Thermal correlation of the spin-½ XY ferromagnet in a field on the comb at T = 6

The infinite comb has sites A and B in each cell (x). The bonds are A–A(1), A–B and their translates, where a bare letter means cell 0. Each site has Pauli matrices X, Y, Z, and H is the sum of −XᵢXⱼ − YᵢYⱼ over bonds and −Zᵢ over sites. Bound ⟨X₁X₂⟩, where spin 1 is on A and spin 2 is on A(1), in any equilibrium state at temperature T = 6 that has all of H's symmetries.

Bounds are rounded outwards (lower ones down, upper ones up), unless marked "about". Gaps come from the printed numbers.

In equilibrium no local operator a can lower the free energy, which gives the energy–entropy balance ⟨a†[H,a]⟩/T ≥ ⟨a†a⟩ ln(⟨a†a⟩/⟨aa†⟩). The right side is convex, and so at least its tangent (1 + t)⟨a†a⟩ − c⟨aa†⟩ whenever c ≥ eᵗ.

Number the nearby sites 3 = A(−1), 4 = B, 5 = A(2), 6 = B(1). Then [H, X₁] = 2iZ₁Y₂ + 2iZ₁Y₃ + 2iZ₁Y₄ − 2iY₁ and [H, Z₁] = 2iY₁X₂ + 2iY₁X₃ − 2iX₁Y₂ − 2iX₁Y₃ + 2iY₁X₄ − 2iX₁Y₄, and so on. Symmetry, with complex conjugation, reduces the averages needed below to m₁ = ⟨X₁X₂⟩, m₂ = ⟨Z₁Z₂⟩, m₃ = ⟨X₁X₄⟩, m₄ = ⟨X₂X₃⟩, m₅ = ⟨X₂X₄⟩ and m₆ = ⟨Z₁⟩. Each inequality is scaled to whole numbers.

For a lower bound:
a = X₁X₂ + Y₁Y₂ − Z₁Z₂ has ⟨a†a⟩ = 3 + 4m₁ − 2m₂, ⟨aa†⟩ = 3 + 4m₁ − 2m₂ and ⟨a†[H,a]⟩ = 16m₁ + 16m₃ + 16m₄ + 16m₅, and with t = 0, c = 1 gives m₁ + m₃ + m₄ + m₅ ≥ 0.
a = Z₂ − iX₁Y₂ + iY₁X₂ − Z₁ has ⟨a†a⟩ = 4 − 8m₁ − 4m₂, ⟨aa†⟩ = 4 + 8m₁ − 4m₂ and ⟨a†[H,a]⟩ = −16 + 48m₁ + 16m₂ + 16m₃ − 16m₄ − 16m₅, and with t = 1/2, c = 5/3 gives −3 + 50m₁ + 3m₂ + 4m₃ − 4m₄ − 4m₅ ≥ 0.
a = X₂ + X₁ − iY₁Z₂ − iZ₁Y₂ has ⟨a†a⟩ = 4 + 4m₂, ⟨aa†⟩ = 4 + 8m₁ − 4m₂ and ⟨a†[H,a]⟩ = −8 + 16m₁ − 8m₂ + 16m₃ + 16m₆, and with t = 1/2, c = 5/3 gives −1 + 24m₁ − 21m₂ + 4m₃ + 4m₆ ≥ 0.
Added with weights 24, 6, 1, these make −19 + 348m₁ − 3m₂ + 52m₃ + 4m₆ ≥ 0. As no m exceeds 1 in size, m₁ ≥ −10/87, about −0.115.

For an upper bound:
a = X₂ + X₁ + iY₁Z₂ + iZ₁Y₂ has ⟨a†a⟩ = 4 + 8m₁ − 4m₂, ⟨aa†⟩ = 4 + 4m₂ and ⟨a†[H,a]⟩ = 8 + 32m₁ − 8m₂ + 16m₃ + 16m₄ + 16m₅, and with t = 1, c = 11/4 gives 13 − 32m₁ + 53m₂ + 8m₃ + 8m₄ + 8m₅ ≥ 0.
a = Z₂ + iX₁Y₂ − iY₁X₂ − Z₁ has ⟨a†a⟩ = 4 + 8m₁ − 4m₂, ⟨aa†⟩ = 4 − 8m₁ − 4m₂ and ⟨a†[H,a]⟩ = 16 + 48m₁ − 16m₂ + 16m₃ + 16m₄ + 16m₅, and with t = 3/2, c = 9/2 gives 4 − 18m₁ − 4m₂ + m₃ + m₄ + m₅ ≥ 0.
Added with weights 1, 13, these make 65 − 266m₁ + m₂ + 21m₃ + 21m₄ + 21m₅ ≥ 0. As no m exceeds 1 in size, m₁ ≤ 129/266, about 0.485.

Imposing this for every a on k connected sites, at 12 equally spaced t up to ±1.1, with stationarity and positive density matrices on k + 1 sites, is a semidefinite program. Gaps are relative to a 14-site cluster's uncertified 0.16.
k | shapes of k sites | unknown averages | m₁ ≥ | m₁ ≤ | gap | time
1 | 2 | 6 | −0.455 | 1.000 | 909% | 0.1 s
2 | 2 | 17 | 0.070 | 0.267 | 123% | 0.3 s
3 | 2 | 79 | 0.105 | 0.214 | 68% | 2 s

At k = 3, the range is [−0.708, 0.708] without the balance inequalities, [0.103, 0.438] with only the negative t, [0.091, 0.215] with only the positive t, and [0.101, 0.218] with four t up to ±0.9. Leaving out stationarity changes neither end by as much as 0.001. At other temperatures, with the t spaced to suit, it is [0.038, 0.045] at T = 24, [0.068, 0.097] at T = 12, [0.117, 0.443] at T = 3 and [0.092, 0.658] at T = 3/2.